Bounding an observable with 2-RDM conditions: two S–F σ bonds and one lone pair of sulfur difluoride with its F1–S–F3 angle at 135°

Sulfur difluoride (F₂S, SMILES FSF, with its heavy atoms numbered from the left), with its F1–S–F3 angle set to 135°. Bond lengths in Å: F1–S, S–F3 1.63. We keep 6 electrons in 5 localized RHF/cc-pVDZ orbitals, and freeze the other 28. Filled in the mean field: 1 = σ(F1–S), 2 = σ(S–F3), 3 = p(S). Empty: 4 = σ*(F1–S), 5 = σ*(S–F3).

H = Σ h_pq E_pq + ½ Σ (pq|rs)(E_pq E_rs − δ_qr E_ps), where E_pq = a_p†a_q + b_p†b_q, and a and b annihilate up and down electrons. Our bounds are for this finite model, defined by these rounded integrals, with h_pq = h_qp, (pq|rs) = (qp|rs) = (rs|pq) and all others zero. All energies are in millihartree.
h11 = −3112, h22 = −3112, h33 = −2404, h44 = −2280, h55 = −2280, h12 = 25, h14 = 45, h15 = 4, h24 = −4, h25 = −45, h45 = 101
(11|11) = 840, (11|22) = 262, (11|33) = 367, (11|44) = 554, (11|55) = 348, (22|22) = 840, (22|33) = 367, (22|44) = 348, (22|55) = 554, (33|33) = 499, (33|44) = 407, (33|55) = 407, (44|44) = 483, (44|55) = 390, (55|55) = 483
(12|12) = 1, (13|13) = 9, (14|14) = 147, (15|15) = 7, (23|23) = 9, (24|24) = 7, (25|25) = 147, (34|34) = 25, (35|35) = 25, (45|45) = 23
(11|12) = −6, (11|14) = 168, (11|15) = −11, (11|24) = −6, (11|25) = 54, (11|45) = −2, (22|12) = −6, (22|14) = −54, (22|15) = 6, (22|24) = 11, (22|25) = −168, (22|45) = −2, (33|14) = −61, (33|15) = −1, (33|24) = 1, (33|25) = 61, (33|45) = 3, (44|12) = −1, (44|14) = 33, (44|15) = −2, (44|24) = −3, (44|25) = 45, (44|45) = −1, (55|12) = −1, (55|14) = −45, (55|15) = 3, (55|24) = 2, (55|25) = −33, (55|45) = −1
(12|14) = −3, (12|15) = 2, (12|24) = −2, (12|25) = 3, (12|45) = −4, (13|23) = 1, (13|34) = −14, (13|35) = 1, (14|15) = −5, (14|24) = 1, (14|25) = −10, (14|45) = 4, (15|24) = −4, (15|25) = 1, (15|45) = −8, (23|34) = −1, (23|35) = 14, (24|25) = −5, (24|45) = 8, (25|45) = −4, (34|35) = −3

We want two-sided bounds on A = E41, the one-electron density matrix element between σ(F1–S) and σ*(F1–S), in the lowest singlet. Which conditions matter for it? The variational 2-RDM (two-electron reduced density matrix) lower bound, or bootstrap, is a semidefinite program. Its unknowns are the one- and two-body moments (expectation values), and it minimizes ⟨H⟩ under conditions that the true state meets. The moments that it finds, the minimizer, need not be those of any state. They can be taken real, and averaged over spin rotations and the changes of orbitals' signs that leave H unchanged. We start with the sum rules ⟨N⟩ = 6, ⟨E_pq N⟩ = 6⟨E_pq⟩ and ⟨S²⟩ = 0, and with ⟨O†O⟩ ≥ 0 for every O that removes two electrons (the P condition), adds two (Q) or moves one (G). To bound A, we minimize ⟨A⟩ or ⟨−A⟩ instead, with the ceiling ⟨H⟩ ≤ −11158.32, which is just above the energy of CI in the configurations 22200, 02220, 20202, 22020, 22002, 22011, 12210, 21201, 20211, 02211, 11211 and 00222. We build several such CI states with the help of the exact eigenvector, and pick one with a small error. At each step we try further conditions, going on to larger ones, up to a limit, if none gains much. We shortlist them by their results, and from that list keep the cheapest that narrows the range at least nine tenths as much as the best. Tables also give the gain in the energy bound.

For orbital 1, say, α1 = a1†a1, β1 = b1†b1, α1′ = 1 − α1, n1 = E11, m1 = 2 − n1, S1 is its spin, and z1 and s1 project on zero and single occupation. A configuration lists the number of electrons in each orbital. We compare with a trial state, here the lowest singlet eigenvector, at −11158.537. Its main configurations, with their weights rounded down, are 22200 98.0%, 02220 0.70%, 20202 0.70%, 22020 0.17%, 22002 0.17%, 22011 0.07%. Numbers are computed in floating point unless they are called proved. Proved bounds are rounded outwards. Unproved energies and gains can be off by 1 in their last digit, as we round them so that they add up. Working uses the printed numbers, an expectation value given without working uses the unrounded moments, and a 0 may be a small number rounded.

The trial state has ⟨A⟩ = −0.0201. Adding λA to H, made Hermitian, would change its energy by λ⟨A⟩ − ½χλ² to second order, with χ = 0.915 per hartree. So actual states with a small extra energy g can shift ⟨A⟩ by about √(2χg). P, Q and G bound the energy by −11159.498, which is g = 1.178 below the ceiling, and that suggests a range of ±0.0464. Diagonalizing H + λA for all λ shows that actual singlet states within that g shift it by −0.0462 and +0.0467 at most.

Step 1. The range is −0.0662 to 0.0263, a width of 0.0925. We always look at the end that is further from the trial state's value. Here that is the upper end, the minimizer of ⟨−A⟩. We show a few of the moments, rounded, in units of 10⁻⁴. We mostly pick ones that differ a lot from the trial state's, or that A or a test below depends on.
moment | meaning | trial state | minimizer
m1m2 | holes in σ(F1–S) times holes in σ(S–F3) | 4 | 251
m1n5 | holes in σ(F1–S) times electrons in σ*(S–F3) | 7 | 255
m2n4 | holes in σ(S–F3) times electrons in σ*(F1–S) | 7 | 256
E41 | an electron from σ(F1–S) to σ*(F1–S) | −201 | 263
E43² | a pair from p(S) to σ*(F1–S) | −824 | −870
E52² | a pair from σ(S–F3) to σ*(S–F3) | −1684 | −1744
E41n4 | an electron from σ(F1–S) to σ*(F1–S), times electrons in σ*(F1–S) | 18 | −27
Against the trial state, the minimizer changes the terms of H that move no electrons by −0.41. Among the others, it saves most on moving a pair from σ(S–F3) to σ*(S–F3) (−0.89).
With K = n4 + n5 electrons excited, ⟨K(K − 1)⟩/⟨K⟩ would be 1 for double excitations alone. It is 1.00 in the trial state and 2.28 in the minimizer, whose excitations come in larger bunches.

In the first two steps we search separately for broken equations ⟨[H, E_pq]⟩ = 0, and may reserve a numbered test for one of them, even if other kinds of test promise more. To find the other numbered tests, we scan thousands of simple inequalities at the minimizer, and pick a few that it breaks, favouring short ones with a large estimated gain.

(1) An eigenstate's energy doesn't change to first order when σ*(F1–S) is rotated into σ(F1–S), so ⟨[H, E14]⟩ = 0. We write out the commutator's largest terms, with the moments as plain numbers, and add the others last.
⟨[H, E14]⟩ = ⟨−1070 E41 + 135 E41² + 167 m1 − 336 z1 + 2 − 67.5 m1n4 − 106 m2 + …⟩ = −1070(0.0263) + 135(−0.1678) + 167(0.0148) − 336(0.0071) + 2 − 67.5(0.0291) − 106(0.0159) + 2.81 ≈ −49.55, which is impossible.

Erdahl's T1 condition is ⟨O†O + OO†⟩ ≥ 0 for any sum O of products of three annihilators. The three-body terms cancel.
(2) This tests the amplitude for moving a pair from σ(S–F3) to σ*(S–F3) with the T1 operators u = a1a5b5, v = a1a2b2 and w = a1a3b3, writing (u,v) for ⟨u†v + vu†⟩.
(u,u) = ⟨α1α5β5 + α1′α5′β5′⟩ = ⟨α1′ − α1′α5 − α1′β5 + α5β5⟩ = 74 − 64 − 64 + 94 = 40
(v,v) = ⟨α1α2β2 + α1′α2′β2′⟩ = ⟨1 − α1′ − α2′ − β2′ + α1′α2′ + α1′β2′ + α2′β2′⟩ = 10000 − 74 − 79 − 79 + 63 + 63 + 77 = 9971
(w,w) = ⟨α1α3β3 + α1′α3′β3′⟩ = ⟨1 − α1′ − α3′ − β3′ + α1′α3′ + α1′β3′ + α3′β3′⟩ = 10000 − 74 − 45 − 45 + 1 + 1 + 45 = 9883
(u,v) = ⟨a5†b5†b2a2⟩ = −872
(u,w) = ⟨a5†b5†b3a3⟩ = −419
(v,w) = ⟨a3†b3†b2a2⟩ = 39
For O = 20u + 2v + w, (O,O) = 400(40) + 4(9971) + 9883 + 80(−872) + 40(−419) + 4(39) = −20597, which is impossible. The trial state gives 29728.

T2 is like T1, but for products of a creator followed by two annihilators. Braces limit O to some orbitals. Three sets in braces give the orbitals for each of O's three factors. Doublet or quartet limits O to that spin. We can ask that a few orbitals have a positive reduced density matrix, with only the electron numbers and spins that the other orbitals can complete. Its higher moments are new unknowns, shared with any other condition on those orbitals. The Brillouin conditions are ⟨[H, E_pq]⟩ = 0, which holds in any eigenstate.
A condition's cost is its number of Lagrange multipliers: one for an equation or inequality, and r(r + 1)/2 for each spin block with r rows, which makes 1000 for P, Q and G.
To search for good orbitals for a type of condition, we estimate the gains of many choices for the end that we look at, solve with up to three of the most promising, and list the best for that end. Other candidates may just take the orbitals of a numbered test. In all we solve with 14 conditions, and list 8.
condition | cost | energy gain | least ⟨A⟩ | greatest ⟨A⟩ | width
(1) alone | 1 | 0.000 | −0.0287 | −0.0116 | 0.0171
(2) with any coefficients | 6 | 0.105 | −0.0650 | 0.0239 | 0.0889
Brillouin conditions | 10 | 0.000 | −0.0275 | −0.0132 | 0.0143
density matrix of {1,2} | 15 | 0.000 | −0.0662 | 0.0263 | 0.0925
T2 on {1,2} | 39 | 0.000 | −0.0662 | 0.0263 | 0.0925
T1 on {1}{2,3,5}{2,3,5} | 51 | 0.106 | −0.0650 | 0.0239 | 0.0889
quartet T2 on {2,5}†{1,4,5}{2,4,5} | 78 | 0.380 | −0.0587 | 0.0177 | 0.0764
T1 on {1,2,4,5} | 220 | 0.472 | −0.0558 | 0.0160 | 0.0718
The Brillouin conditions close 0% of the energy gap, but 85% of the range. We keep (1) alone.

Step 2. We look at the lower end, the minimizer of ⟨A⟩.
moment | meaning | trial state | minimizer
m1n5 | holes in σ(F1–S) times electrons in σ*(S–F3) | 7 | 264
m2n4 | holes in σ(S–F3) times electrons in σ*(F1–S) | 7 | 257
E41 | an electron from σ(F1–S) to σ*(F1–S) | −201 | −287
E51 | an electron from σ(F1–S) to σ*(S–F3) | 75 | 322
E41² | a pair from σ(F1–S) to σ*(F1–S) | −1684 | −2151
⟨K(K − 1)⟩/⟨K⟩ is 2.03, against 1.00 in the trial state.

(3) An eigenstate's energy doesn't change to first order when σ*(S–F3) is rotated into σ(F1–S), so ⟨[H, E15]⟩ = 0.
⟨[H, E15]⟩ = ⟨−856 E51 + 221 E41E51 − 99 E41 + 2 − 4 E41² − 184 E54m1 + 221 E51E14 + …⟩ = −856(0.0322) + 221(0.0163) − 99(−0.0287) + 2 − 4(−0.2151) − 184(−0.0035) + 221(−0.0027) + (−2.48) ≈ −20.69, which is impossible.

(4) This tests the amplitude for moving a pair from σ(F1–S) to σ*(F1–S) with the T1 operators u = a2a4b4, v = a2a5b5 and w = a1b1a2.
(u,u) = ⟨α2α4β4 + α2′α4′β4′⟩ = ⟨α2′ − α2′α4 − α2′β4 + α4β4⟩ = 81 − 64 − 64 + 130 = 83
(v,v) = ⟨α2α5β5 + α2′α5′β5′⟩ = ⟨α2′ − α2′α5 − α2′β5 + α5β5⟩ = 81 − 80 − 80 + 98 = 19
(w,w) = ⟨α1β1α2 + α1′β1′α2′⟩ = ⟨1 − α1′ − β1′ − α2′ + α1′β1′ + α1′α2′ + β1′α2′⟩ = 10000 − 126 − 126 − 81 + 119 + 63 + 64 = 9913
(u,v) = ⟨a5†b5†b4a4⟩ = 20
(u,w) = ⟨a4†b4†b1a1⟩ = −1076
(v,w) = ⟨a5†b5†b1a1⟩ = −42
For O = 9u − 3v + w, (O,O) = 81(83) + 9(19) + 9913 − 54(20) + 18(−1076) − 6(−42) = −3389, which is impossible. The trial state gives 6835.

We solve with 11 conditions, and list 6.
condition | cost | energy gain | least ⟨A⟩ | greatest ⟨A⟩ | width
(3) alone | 1 | 0.000 | −0.0277 | −0.0130 | 0.0147
Brillouin conditions | 10 | 0.000 | −0.0275 | −0.0132 | 0.0143
T1 on {2}{1,4,5}{1,4,5} | 51 | 0.119 | −0.0283 | −0.0118 | 0.0165
density matrix of {2,4,5} | 91 | 0.659 | −0.0260 | −0.0142 | 0.0118
doublet T1 on {1,2,4,5} | 210 | 0.472 | −0.0268 | −0.0132 | 0.0136
T1 on {1,2,4,5} | 220 | 0.472 | −0.0268 | −0.0132 | 0.0136
We keep the density matrix of {2,4,5}.

Step 3. We look at the lower end, the minimizer of ⟨A⟩. The unit is now 10⁻⁵.
moment | meaning | trial state | minimizer
m1 | holes in σ(F1–S) | 1498 | 2123
n4 | electrons in σ*(F1–S) | 1917 | 2463
S3·S4 | spin correlation of p(S) and σ*(F1–S) | 0 | −12
E41 | an electron from σ(F1–S) to σ*(F1–S) | −2005 | −2602
E41² | a pair from σ(F1–S) to σ*(F1–S) | −16835 | −19698

(5) W = 3 S3·S4 − 5 S1·S3 vanishes unless p(S) has an unpaired electron. If only orbital 4 has one too, W ≥ −9/4, and if only 1 has, W ≥ −5/4. If both have, W is −½ in the quartet and −3 or 4 in the doublets. So W ≥ −3 s3.
⟨3 s3 + 3 S3·S4 − 5 S1·S3⟩ = 3(14) + 3(−12) − 5(7) = −29, which is impossible. The trial state gives 0.

(6) The spin of p(S) can't pair fully with σ*(F1–S) and σ*(S–F3) at once. They have spin j ≤ 1, and its product with a spin ½ is at least −(j + 1)/2. So S3·(S4 + S5) ≥ −s3.
⟨s3 + S3·S4 + S3·S5⟩ = 14 + (−12) + (−5) = −3, which is impossible. The trial state gives 0.

T2′ extends T2 by letting each of its two squares add its own single annihilators, on any of the same orbitals, to O. The stability condition is ⟨[O†, [H, O]]⟩ ≥ 0 for every combination O of the E_pq, which keeps N and S and so can't lower the energy.
We solve with 11 conditions, and list 9.
condition | cost | energy gain | least ⟨A⟩ | greatest ⟨A⟩ | width
(6) alone | 1 | 0.006 | −0.0260 | −0.0142 | 0.0118
(5) alone | 1 | 0.004 | −0.0260 | −0.0142 | 0.0118
Brillouin conditions | 10 | 0.002 | −0.0254 | −0.0153 | 0.0101
density matrix of {3,4,5} | 91 | 0.048 | −0.0258 | −0.0146 | 0.0112
T2′ on {1,2}†{2}{4,5} | 146 | 0.034 | −0.0259 | −0.0144 | 0.0115
quartet T2 on {1,2,4,5} | 300 | 0.243 | −0.0244 | −0.0158 | 0.0086
stability condition | 325 | 0.000 | −0.0260 | −0.0142 | 0.0118
density matrix of {1,2,4,5} | 475 | 0.284 | −0.0240 | −0.0161 | 0.0079
T1 on {1,4}{1,3,5}{2,3,4,5} | 480 | 0.093 | −0.0254 | −0.0147 | 0.0107
The Brillouin conditions close 1% of the energy gap, and 14% of the range. We keep the density matrix of {1,2,4,5}.

For comparison, we add whole conditions to P, Q and G in place of ours.
condition | cost | energy gap | width | width with the Brillouin conditions too
all of T1 | 875 | 0.383 | 0.0662 | 0.0106
all of T2′ | 10455 | 0.001 | 0.0400 | 0.0065

For the conditions that we kept, the Lagrange multipliers write A and −A as constants plus terms with nonnegative expectation values (sum-of-squares certificates, too long to print). Rounding them and the trial state, checking in exact arithmetic and rounding the result outwards proves −0.0241 ≤ ⟨A⟩ ≤ −0.0160.